Stacking of close-packed layers, with J₁, J₂, J₃ and J₄

An infinite stack of close-packed layers has each layer in position A, B or C, unlike the one below. Let σᵢ = +1 if the step to layer i is A→B, B→C or C→A, and −1 otherwise. The energy is the sum over i of w = −J₁σᵢ₋₁σᵢ − J₂σᵢ₋₂σᵢ − J₃σᵢ₋₃σᵢ − J₄σᵢ₋₄σᵢ. Bound the least energy per layer, E₀, over all sequences, for (J₁, J₂, J₃, J₄) = (−1, −1, 1, −1), (3, 2, −3, −3) and (2, 5, 2, −4).

Call a layer h if its two neighbours have the same position, and c otherwise. Then σ changes sign exactly at the h layers, so the letters fix every term. A sequence is a walk v → v′ on 8 states, the last three symbols, and w(x) is the cost of appending x. For any function u, u(v′) − u(v) telescopes, so E₀ ≥ min [w + u(v′) − u(v)] over all steps. Any cycle's mean cost is an upper bound, and the best u reaches the minimum mean cycle.

For (−1, −1, 1, −1), no step is cheaper than appending h to hhc, so E₀ ≥ −1 − 1 − 1 − 1 = −4. Howard's policy iteration chooses one step p from each state, at first the cheapest. It keeps the best cycle, reroutes the states that miss it, and solves u(v) = w − (cycle mean) + u(v′) along p. The next round takes the steps of least w + u(v′). The table gives each round's p, after rerouting, and its u.

v | w(c) | w(h) | p₁ | u₁
ccc | 2 | −2 | h | 2
cch | 0 | 0 | c | 2
chc | 2 | −2 | h | 0
chh | 0 | 0 | c | 0
hcc | 0 | 0 | c | 4
hch | 2 | −2 | h | 0
hhc | 4 | −4 | h | −2
hhh | −2 | 2 | c | −2

Round 1: repeating (chh) = 9R gives E₀ ≤ −2. Take u = u₁. Then no excess Δ = w + u(v′) − u(v) + 2 is negative:

v | u | Δ(c) | Δ(h)
ccc | 2 | 4 | 0
cch | 2 | 0 | 0
chc | 0 | 8 | 0
chh | 0 | 0 | 0
hcc | 4 | 0 | 0
hch | 0 | 4 | 0
hhc | −2 | 12 | 0
hhh | −2 | 0 | 4

Δ vanishes along chh → hhc → hch → chh, which repeats (chh), the polytype 9R with layers ABCBCACAB, so E₀ = (J₁ + J₂ − 3J₃ + J₄)/3 = −2. Other cycles, such as (chhh) = 8H, have no excess either. In all, 5 steps on 4 states lie on such cycles. The largest eigenvalue of their adjacency matrix is the root 1.2207 of x⁴ − x − 1, whose logarithm, 0.199, is the residual entropy per layer. Now vary J₂ alone. As E₀ is concave, certificates at the crossings and limits (not shown) prove the whole table.

a ground state | E₀ | range
(ch) = 4H | 1 + J₂ | J₂ ≤ −4
(chh) = 9R | (J₂ − 5)/3 | −4 ≤ J₂ ≤ −1
(chhh) = 8H | −2 | −1 ≤ J₂ ≤ 3
(c) = 3C | 1 − J₂ | J₂ ≥ 3

For (3, 2, −3, −3), no step is cheaper than appending c to chc, so E₀ ≥ −3 − 2 − 3 − 3 = −11.

v | w(c) | w(h) | p₁ | u₁
ccc | 1 | −1 | h | 0
cch | −7 | 7 | c | −5
chc | −11 | 11 | c | −4
chh | 5 | −5 | h | 8
hcc | −5 | 5 | c | 1
hch | −1 | 1 | c | 1
hhc | −5 | 5 | c | 2
hhh | −1 | 1 | c | 7

Round 1: repeating (hccc) = 8H gives E₀ ≤ −6. Take u = u₁. Then no excess Δ = w + u(v′) − u(v) + 6 is negative:

v | u | Δ(c) | Δ(h)
ccc | 0 | 7 | 0
cch | −5 | 0 | 26
chc | −4 | 0 | 22
chh | 8 | 5 | 0
hcc | 1 | 0 | 5
hch | 1 | 0 | 14
hhc | 2 | 0 | 10
hhh | 7 | 0 | 7

Δ vanishes along cch → chc → hcc → ccc → cch, which repeats (ccch), the polytype 8H with layers ABCABACB, so E₀ = (J₃ + 2J₄ − J₁)/2 = −6. No other cycle ties. A cheapest fault, …(ccch) cch (ccch)…, pays 5 on hcc → cch. Now vary J₂ alone.

a ground state | E₀ | range
(ch) = 4H | 3 + J₂ | J₂ ≤ −12
(cch) = 6H | (J₂ − 15)/3 | −12 ≤ J₂ ≤ −3
(ccch) = 8H | −6 | −3 ≤ J₂ ≤ 9
(c) = 3C | 3 − J₂ | J₂ ≥ 9

For (2, 5, 2, −4), no step is cheaper than appending c to hcc, so E₀ ≥ −2 − 5 − 2 − 4 = −13.

v | w(c) | w(h) | p₁ | u₁ | p₂ | u₂
ccc | −5 | 5 | c | 0 | c | 0
cch | 1 | −1 | h | 2 | c | −6
chc | −9 | 9 | c | −12 | c | −12
chh | 5 | −5 | h | −2 | h | −2
hcc | −13 | 13 | c | −8 | c | −8
hch | 9 | −9 | h | −6 | h | −6
hhc | −1 | 1 | c | −4 | c | −4
hhh | −3 | 3 | c | −2 | c | −2

Gaps are relative to the full range of the energy per layer, from the minimum to the maximum mean cycle, 14.
Round 1: repeating (c) = 3C gives E₀ ≤ −5. The worst step, cch → chc, gives E₀ ≥ 1 − 12 − 2 = −13, a gap of 57%.
Round 2: repeating (c) = 3C gives E₀ ≤ −5. Take u = u₂. Then no excess Δ = w + u(v′) − u(v) + 5 is negative:

v | u | Δ(c) | Δ(h)
ccc | 0 | 0 | 4
cch | −6 | 0 | 8
chc | −12 | 0 | 20
chh | −2 | 8 | 0
hcc | −8 | 0 | 20
hch | −6 | 8 | 0
hhc | −4 | 0 | 4
hhh | −2 | 0 | 8

Δ vanishes along ccc → ccc, which repeats (c), the polytype 3C with layers ABC, so E₀ = −J₁ − J₂ − J₃ − J₄ = −5. No other cycle ties. A cheapest fault, …(c) hccc (c)…, pays 4 on ccc → cch. Now vary J₃ alone.

a ground state | E₀ | range
(cch) = 6H | (3J₃ − 1)/3 | J₃ ≤ −28/3
(ccch) = 8H | (J₃ − 10)/2 | −28/3 ≤ J₃ ≤ 4/3
(c) = 3C | −3 − J₃ | J₃ ≥ 4/3